Diamagnetism and the Landau bound combined

(a) A particle in the plane has H = Π² + V, where Π = p − A and ħ = 2m = 1. The field curl A is B = 3r² + 2, and V = r⁶/2. Enclose its lowest energy E₀ over all angular momenta.
(b) As in (a), with V = 4r⁶.

Bounds are rounded outwards (lower ones down, upper ones up). Gaps and percentages come from the rounded numbers as printed.

(a) As [Π₁, Π₂] = iB, Π² − B is a square. By the diamagnetic inequality also Π² ≥ div W − W² for any radial field W, with div W = W′ + W/r. Mixing them in shares θ and 1 − θ gives H ≥ U = V + θB + (1 − θ)(div W − W²).

θ = 1 has U = r⁶/2 + 3r² + 2, and so E₀ ≥ 2.

θ = 0 with W = r³/2 + r has
  U = r⁶/2 + (−r⁶/4 − r⁴ + r² + 2) = r⁶/4 − r⁴ + r² + 2
  U − 2 = r⁶/4 − r⁴ + r² = (1/4)r²(r² − 2)² ≥ 0
so E₀ ≥ 2.

θ = 2/3 with W = r³/3 + 8r/3 has
  U = r⁶/2 + (2/3)(3r² + 2) + (1/3)(−r⁶/9 − 16r⁴/9 − 52r²/9 + 16/3) = 25r⁶/54 − 16r⁴/27 + 2r²/27 + 28/9
  U − 136/45 = 25r⁶/54 − 16r⁴/27 + 2r²/27 + 4/45 = (r² − 4/5)²(25r²/54 + 5/36) + r⁴/108 ≥ 0
so E₀ ≥ 136/45 > 3.022.

Upper bound. Take A azimuthal, of size 3r³/4 + r. Radial states see the potential 17r⁶/16 + 3r⁴/2 + r². Take ψ = (1 + 4r²/3)φ with φ = e^(−2r²), so that ψ′/φ = −16r³/3 − 4r/3. Averaging over the normalized φ², ⟨rⁿ⁺²⟩/⟨rⁿ⟩ = (n + 2)/8, so ⟨r²⟩ = 1/4, ⟨r⁴⟩ = 1/8, ⟨r⁶⟩ = 3/32, ⟨r⁸⟩ = 3/32 and ⟨r¹⁰⟩ = 15/128. Then
  norm = ⟨16r⁴/9 + 8r²/3 + 1⟩ = 2/9 + 2/3 + 1 = 17/9
  kinetic = ⟨256r⁶/9 + 128r⁴/9 + 16r²/9⟩ = 8/3 + 16/9 + 4/9 = 44/9
  potential = ⟨17r¹⁰/9 + 11r⁸/2 + 985r⁶/144 + 25r⁴/6 + r²⟩ = 85/384 + 33/64 + 985/1536 + 25/48 + 1/4 = 3301/1536
and E₀ ≤ (44/9 + 3301/1536)/(17/9) = 32431/8704 < 3.726.

So 3.022 ≤ E₀ ≤ 3.726, a gap of 20% of ⟨Π²⟩ (3.54). Numerically (uncertified) E₀ ≈ 3.7043. On the same scale the lower bounds 2.000, 2.000 and 3.022 miss it by 48%, 48% and 19%, and the upper by 0.61%.

(b) θ = 1 has U = 4r⁶ + 3r² + 2, and so E₀ ≥ 2.

θ = 0 with W = 5r³/4 + 7r/4 has
  U = 4r⁶ + (−25r⁶/16 − 35r⁴/8 + 31r²/16 + 7/2) = 39r⁶/16 − 35r⁴/8 + 31r²/16 + 7/2
  U − 69/20 = 39r⁶/16 − 35r⁴/8 + 31r²/16 + 1/20 = (39/16)r²(r² − 9/10)² + (1/80)(r² − 2)² + 21r²/1600 ≥ 0
so E₀ ≥ 69/20 = 3.45.

θ = 1/3 with W = 5r³/4 + 9r/4 has
  U = 4r⁶ + (1/3)(3r² + 2) + (2/3)(−25r⁶/16 − 45r⁴/8 − r²/16 + 9/2) = 71r⁶/24 − 15r⁴/4 + 23r²/24 + 11/3
  U − 7/2 = 71r⁶/24 − 15r⁴/4 + 23r²/24 + 1/6 = (71/24)r²(r² − 2/3)² + (7/36)(r² − 11/12)² + 17/5184 ≥ 0
so E₀ ≥ 7/2 = 3.5.

Upper bound. Take A azimuthal, of size 3r³/4 + r. Radial states see the potential 73r⁶/16 + 3r⁴/2 + r². Take ψ = (1 + 2r²)φ with φ = e^(−5r²/2), so that ψ′/φ = −10r³ − r. Averaging over the normalized φ², ⟨rⁿ⁺²⟩/⟨rⁿ⟩ = (n + 2)/10, so ⟨r²⟩ = 1/5, ⟨r⁴⟩ = 2/25, ⟨r⁶⟩ = 6/125, ⟨r⁸⟩ = 24/625 and ⟨r¹⁰⟩ = 24/625. Then
  norm = ⟨4r⁴ + 4r² + 1⟩ = 8/25 + 4/5 + 1 = 53/25
  kinetic = ⟨100r⁶ + 20r⁴ + r²⟩ = 24/5 + 8/5 + 1/5 = 33/5
  potential = ⟨73r¹⁰/4 + 97r⁸/4 + 233r⁶/16 + 11r⁴/2 + r²⟩ = 438/625 + 582/625 + 699/1000 + 11/25 + 1/5 = 2971/1000
and E₀ ≤ (33/5 + 2971/1000)/(53/25) = 9571/2120 < 4.515.

So 3.500 ≤ E₀ ≤ 4.515, a gap of 26% of ⟨Π²⟩ (3.84). Numerically (uncertified) E₀ ≈ 4.4848. On the same scale the lower bounds 2.000, 3.450 and 3.500 miss it by 65%, 27% and 26%, and the upper by 0.79%.